The vertical singlet–triplet gap of GeAs⁻, by partitioning

GeAs⁻ has a bond of 2.18 Å, with z pointing from Ge to As. Ĥ is the Coulomb Hamiltonian of 10 electrons (56 more are frozen) in 8 orbitals: 13σ² 14σ² 15σ² 7π⁴ of Hartree–Fock (RHF) in aug-cc-pVDZ, and the 3 virtual combinations closest to the STO-3G space. Its rounded integrals define a finite-basis problem, not the continuum one. Energies are in mEh, with totals counted from E(RHF) = −4309.548 Eh. The Fock levels are 13σ −569 (66% on As), 14σ −325 (59% on Ge), 15σ −123 (53% on Ge), 7π −96 (65% on As), 8π 319 (65% on Ge) and 16σ 567 (54% on Ge). Percentages are uncertified weights of orbitals on atoms and, below, of vectors in excitations i → a of the RHF determinant (only the largest are listed). The active orbitals are then relaxed to minimize the mean energy of the two states below (CASSCF), and keep their names.

Bound G = E(triplet) − E(singlet) between the lowest states of each spin in these orbitals (labels in C₂v), from growing sets of perturbatively selected configurations. Bounds are rounded outwards. Widths are taken from the printed bounds; other table entries, intermediate steps and diagnostics use unrounded values.

As an exception, the bounds on G come from the printed bounds on the two energies. The Ritz bound U is rounded up.

Each set starts from the heaviest configuration in its spin's lowest state, as found by an untimed diagonalization. The kept configurations give a Ritz bound U, with residual r. Replacing Ĥ's block among the others by anything smaller gives a lower bound, as a small Schur complement. Two choices are a flat floor q, and a scaled diagonal U + κ(D − U), with D each configuration's mean energy. The best q and κ are found from that whole block, and proved by Cholesky factorizations. For small r, the scaled bound is usually about U − e₂/κ, where e₂ = Σr²/(D − U) is the second-order correction.

The singlet (328 ¹A₁ states) starts from RHF's occupations. Its largest second-order terms are 69.7 (7π² → 8π²), 31.9 (15σ 7π → 8π 16σ) and 6.11 (14σ² → 8π²). With a residual norm of 240.54 and q = 64, the flat bound is 33.46 − √(30.54² + 240.54²) ≈ −209.1.
kept | ms | U | ‖r‖ | q | flat bound | e₂ | κ | scaled bound | state that limits κ
1 | 35 | 3.0 | 241 | 64 | −209.1 | 126 | 0.25 | −181.4 | 90% 7π → 8π
4 | 32 | −28.8 | 184 | 66 | −176.0 | 52.3 | 0.34 | −134.8 | 89% 7π → 8π
12 | 34 | −53.9 | 137 | 114 | −154.3 | 20.3 | 0.46 | −103.5 | 64% 7π → 8π
33 | 35 | −66.9 | 76.5 | 222 | −89.6 | 5.38 | 0.62 | −76.1 | 19% 14σ 7π → 8π 16σ
73 | 42 | −70.6 | 47.4 | 402 | −76.0 | 1.64 | 0.69 | −73.2 | 37% 15σ² 7π → 8π³
150 | 70 | −71.92 | 20.3 | 627 | −72.55 | 0.253 | 0.73 | −72.29 | 17% 13σ 15σ 7π² → 8π⁴
With 73 kept, the scaled bound is 1.0 under the uncertified −72.176, and the flat one 3.8.

The triplet (360 ³A₁ states) starts from 7π → 8π. Left outside is a state that is 93% 7π → 8π, too low for a useful κ. With a residual norm of 177.38 and q = 21, the flat bound is 42.45 − √(21.45² + 177.38²) ≈ −136.3.
kept | ms | U | ‖r‖ | q | flat bound | e₂ | κ | scaled bound | state that limits κ
1 | 21 | 63.9 | 177 | 21 | −136.3 | – | – | – | 93% 7π → 8π
12 | 40 | 33.3 | 134 | 149 | −60.5 | 24.9 | 0.48 | −16.6 | 92% 7π² → 8π²
13 | 42 | 27.7 | 128 | 149 | −54.1 | 19.9 | 0.49 | −9.4 | 92% 7π² → 8π²
36 | 43 | 16.4 | 89.6 | 151 | −37.0 | 8.28 | 0.52 | −0.2 | 93% 7π² → 8π²
79 | 53 | 10.0 | 47.1 | 156 | −11.6 | 1.98 | 0.57 | 6.3 | 96% 7π² → 8π²
162 | 85 | 8.33 | 24.7 | 526 | 7.05 | 0.440 | 0.73 | 7.69 | 31% 13σ 15σ → 8π²
With 79 kept, the scaled bound is 1.6 under the uncertified 7.879, and the flat one 19. Plain U − e₂ is no bound: with 12 kept it gives 8.4, above that 7.879. Ignoring the signs outside the kept 79, as Gershgorin's discs do, would cut κ from 0.57 to 0.07.

Factorizations show that no other symmetry of either spin in this space falls below its bound. Row by row, with the better lower bound, G lies in [−139.3, 245.3], [12.2, 168.1], [44.5, 131.2], [66.7, 92.5], [76.9, 83.2] and [79.61, 80.62]. The last is [2.166, 2.194] eV, with a width of 1.3% of the uncertified |G| = 80.05 mEh. In this space the singlet is lower, as row 2 is the first to show.

Varying Ge–As, with new orbitals and about 45% kept:
Ge–As | singlet | energy | triplet | energy | G
1.90 Å | ¹A₁, 92% RHF's occupations | [−14.15, −13.94] | ³A₁, 95% 7π → 8π | [103.76, 104.17] | [117.70, 118.32]
2.18 Å | ¹A₁, 88% RHF's occupations | [−72.29, −71.92] | ³A₁, 93% 7π → 8π | [7.69, 8.33] | [79.61, 80.62]
2.60 Å | ¹A₁, 78% RHF's occupations | [−49.15, −48.48] | ³A₁, 85% 7π → 8π | [−9.00, −8.06] | [39.48, 41.09]
2.90 Å | ¹A₁, 63% RHF's occupations | [−18.0, −16.7] | ³A₁, 74% 7π → 8π | [4.3, 5.4] | [21.0, 23.4]
3.50 Å | ¹A₁, 30% 15σ 7π² → 8π² 16σ | [18.5, 30.3] | ³A₁, 38% 15σ 7π² → 8π² 16σ | [31.99, 32.63] | [1.69, 14.13]

So G falls at each step from 1.90 Å to 3.50 Å.